Two bosons and an impurity in a one-dimensional trap

Two identical bosons A of mass 3 and an atom B of mass 1 move on a continuous line, each in a harmonic trap with ħ = ω = 1. Pairs repel by gδ(x − x′), with g(AA) = 10 and g(AB) = 0.5. E is the third level of even parity of the internal motion, without the centre of mass's ½.

Bounds are rounded outwards (lower ones down, upper ones up). Gaps come from the printed numbers.

In mass-scaled coordinates this is a plane oscillator, where a pair of reduced mass μ makes a δ line of strength γ = g√μ: 10√(3/2) = 12.247 for AA and 0.5√(3/4) = 0.43301 for AB. Each ordering fills a wedge of angle φ, with cos²φ = (3/2) × (3/4)/3² = 1/8 (69.295°) for AAB and cos²φ = (3/4) × (3/4)/1² = 9/16 (41.410°) for ABA. Free levels are 1, 3, 3, 5, 5, 5, 7, 7, …, and hard cores on all three pairs give 3 + 180°/69.295° in AAB, so 3 ≤ E ≤ 5.598.

In the free states with (2, 0) and (0, 2) quanta along and across AA, √π V = 12.247 × [[1, 0], [0, 1/2]] + 2 × 0.43301 × [[51/128, 21/128], [21/128, 99/128]] ≈ [[12.592, 0.142], [0.142, 6.793]], with eigenvalues 6.790 and 12.595, so first order estimates 3 + 12.595/√π = 10.106, beyond even the hard-core value.

Weinstein weakens each line by letting it act on only n Hermite modes. With G their free resolvent, each negative eigenvalue of 1/γ + G(ε) is a level lifted above ε. Take ε = 3.94 and the mode exp(−x²/2), which leaves 3.44 for the motion across. On one line G = Γ(−1.47)/2Γ(−0.97) = −0.03586. Between lines √π G = Σⱼ C(2j, j) 4⁻ʲ cos²ʲφ/(2j + 1 − ε):
AA and AB: −1/2.94 − (1/16)/0.94 + (3/512)/1.06 + (5/8192)/3.06 + 6.68×10⁻⁵/5.06 + …, so the whole series gives G = −0.22617
AB and the other AB: −1/2.94 − (9/32)/0.94 + (243/2048)/1.06 + 0.0556/3.06 + 0.0274/5.06 + …, so G = −0.28234.
On AA and the normalized sum of the AB modes (whose coupling to AA gains √2), 1/γ + G = [[0.08165 − 0.03586, −0.31985], [−0.31985, 2.30940 − 0.03586 − 0.28234]], with eigenvalues −0.0054 and 2.04. Of three free levels under 3.94, two can stay, so E ≥ 3.94. At 3.99, [[0.076, −0.312], [−0.312, 2.036]] lifts zero of three, too few.

Rayleigh–Ritz with polynomials in each wedge's polar coordinates gives upper bounds. Gaps are relative to the shift from 3, about 1.22.
n | trial functions | lower | upper | gap | time
1 | hard cores | 3.94 | 5.60 | 136% | 80 ms
2 | 15 | 4.06 | 4.43 | 30% | 90 ms
4 | 45 | 4.206 | 4.218 | 0.98% | 0.11 s
8 | 91 | 4.2149 | 4.2173 | 0.20% | 0.15 s
16 | 191 | 4.21660 | 4.21726 | 0.054% | 0.28 s
32 | 305 | 4.21705 | 4.21726 | 0.017% | 0.63 s
So 4.21705 ≤ E ≤ 4.21726. Eight modes give 3.349 without AA (whose trial ⟨V⟩ is 0.113) and 3.910 without AB (whose trial ⟨V⟩ is 0.299).

The same methods enclose the other low levels of this symmetry.
level | free | bounds (lower at n = 8) | all cores hard
lowest | 1 | [2.28893, 2.28984] | 1 + 180°/69.295° ≈ 3.598 in AAB
second | 3 | [3.978375, 3.978393] | 1 + 180°/41.410° ≈ 5.347 in ABA
fourth | 5 | [5.875730, 5.875732] | 1 + 360°/69.295° ≈ 6.195 in AAB
fifth | 5 | [5.964567, 5.964603] | 3 + 180°/41.410° ≈ 7.347 in ABA
sixth | 5 | [6.1598, 6.1642] | 5 + 180°/69.295° ≈ 7.598 in AAB

Scaling all couplings:
g(AA), g(AB) | lower at n = 16 | upper
1, 0.05 | 3.4645392 | 3.4645481
5, 0.25 | 3.95406 | 3.95441
20, 1 | 4.53519 | 4.53615
100, 5 | 5.31723 | 5.31767